Nucleation of superconductivity in a film in a reversing magnetic field

The linearized Ginzburg–Landau operator H = −∂²/∂x² + (−i∂/∂y − A(x))² + V(x) acts in the continuum strip, with ∂ψ/∂x = 0 at x = 0 and ∂ψ/∂x = 0 at x = 3.5. The field B = A′ is 1 for 0 < x < 1, −1 for 1 < x < 3 and 2 for 3 < x < 3.5, and A(0) = 0. V is −0.5 for 0 < x < 1 and −0.5 for 3 < x < 3.5, and otherwise 0. Enclose E, the bottom of the spectrum.

Bounds are rounded outwards (lower ones down, upper ones up), and the least values of G and the parabolas' minima are rounded down. Gaps come from the printed numbers.

Here A = x, −x + 2 and 2x − 7 in turn. For ψ = e^(iky)f(x), the potential for f is (A − k)² + V, with lowest level E(k).

From above, take f = 15 − 2x − x² on 0 < x < 3, and 0 elsewhere.
x | ∫f² | ∫f′² | ∫Af² | ∫A²f²
0 to 1 | 2813/15 | 28/3 | 2609/30 | 5839/105
1 to 3 | 1696/15 | 224/3 | 256/5 | 4384/105
The best k is ⟨A⟩ ≈ 0.45964, with energy 0.2794 + 0.3239 − 0.2113 − 0.3119 (the last from V), so E ≤ 0.081.

At k = 0.4, for any continuous F, expanding ∫(f′ + Ff)² ≥ 0 bounds E(k) by the least of G = F′ − F² + (A − 0.4)² + V.
x | F | G | least
0 to 0.25 | 0.4x | 0.06 − 0.8x + 0.84x² | −0.088
0.25 to 0.5 | −0.01 + 0.44x | 0.0999 − 0.7912x + 0.8064x² | −0.095
0.5 to 0.75 | −0.01 + 0.44x | 0.0999 − 0.7912x + 0.8064x² | −0.095
0.75 to 1 | 0.02 + 0.4x | 0.0596 − 0.816x + 0.84x² | −0.080
1 to 1.25 | 0.46 − 0.04x | 2.3084 − 3.1632x + 0.9984x² | −0.086
1.25 to 1.5 | 0.31 + 0.08x | 2.5439 − 3.2496x + 0.9936x² | −0.095
1.5 to 1.75 | 0.25 + 0.12x | 2.6175 − 3.26x + 0.9856x² | −0.079
1.75 to 2 | 0.32 + 0.08x | 2.5376 − 3.2512x + 0.9936x² | −0.110
2 to 2.25 | 0.48 | 2.3296 − 3.2x + x² | −0.071
2.25 to 2.5 | 1.11 − 0.28x | 1.0479 − 2.5784x + 0.9216x² | −0.088
2.5 to 2.75 | 2.21 − 0.72x | −3.0441 − 0.0176x + 0.4816x² | −0.079
2.75 to 3 | 3.97 − 1.36x | −14.5609 + 7.5984x − 0.8496x² | −0.091
3 to 3.25 | 0.97 − 0.36x | 52.9591 − 28.9016x + 3.8704x² | −0.090
3.25 to 3.5 | −1.11 + 0.28x | 53.3079 − 28.9784x + 3.9216x² | −0.077
The boundary terms have the right sign, as F(0) = 0 ≥ 0 and F(3.5) = −0.13 ≤ 0, so E(0.4) ≥ −0.110, against an uncertified estimate of −0.004.

A ranges from −1 to 1, and beyond those k the potential only rises. In between, E(k) − k² is a minimum of functions linear in k, so it's concave and lies above its chords. Fine step potentials bound E(k) at each node:
k | E(k) ≥ | parabola below E back to the last node (rounded) | its minimum
−1 | 0.517 | – | –
−0.2 | 0.146 | k² + 0.7363k + 0.2533 | 0.117 at −0.37
0.1 | 0.055 | k² − 0.2033k + 0.0653 | 0.055 at 0.1
0.4 | −0.005 | k² − 0.7000k + 0.1150 | −0.008 at 0.35
1 | 0.286 | k² − 0.9150k + 0.2010 | −0.009 at 0.46
The weakest stretch, 0.4 to 1, gives E ≥ −0.009.

Finite elements at k = 0.411 give E ≤ −0.004366. Adding nodes where the bound is weakest, with each E(k) bounded to five places:
nodes | weakest k | lower | gap/max abs(B) | seconds
2 | 0.06 | −0.61 | 0.30 | 0.06
4 | 0.42 | −0.048 | 0.022 | 0.1
7 | 0.42 | −0.00473 | 1.8e-4 | 0.2
8 | 0.41 | −0.004436 | 3.5e-5 | 0.2
With 8 nodes, the parabolas stay above the unrounded upper bound outside [0.4, 0.42], so any minimizing k lies there.

At k = 0.411, ⟨x⟩ ≈ 0.94, ⟨(A − k)²⟩ ≈ 0.156 and E″ ≈ 1.5, and the regions hold 0.6202, 0.3598 and 0.0200 of the state (uncertified).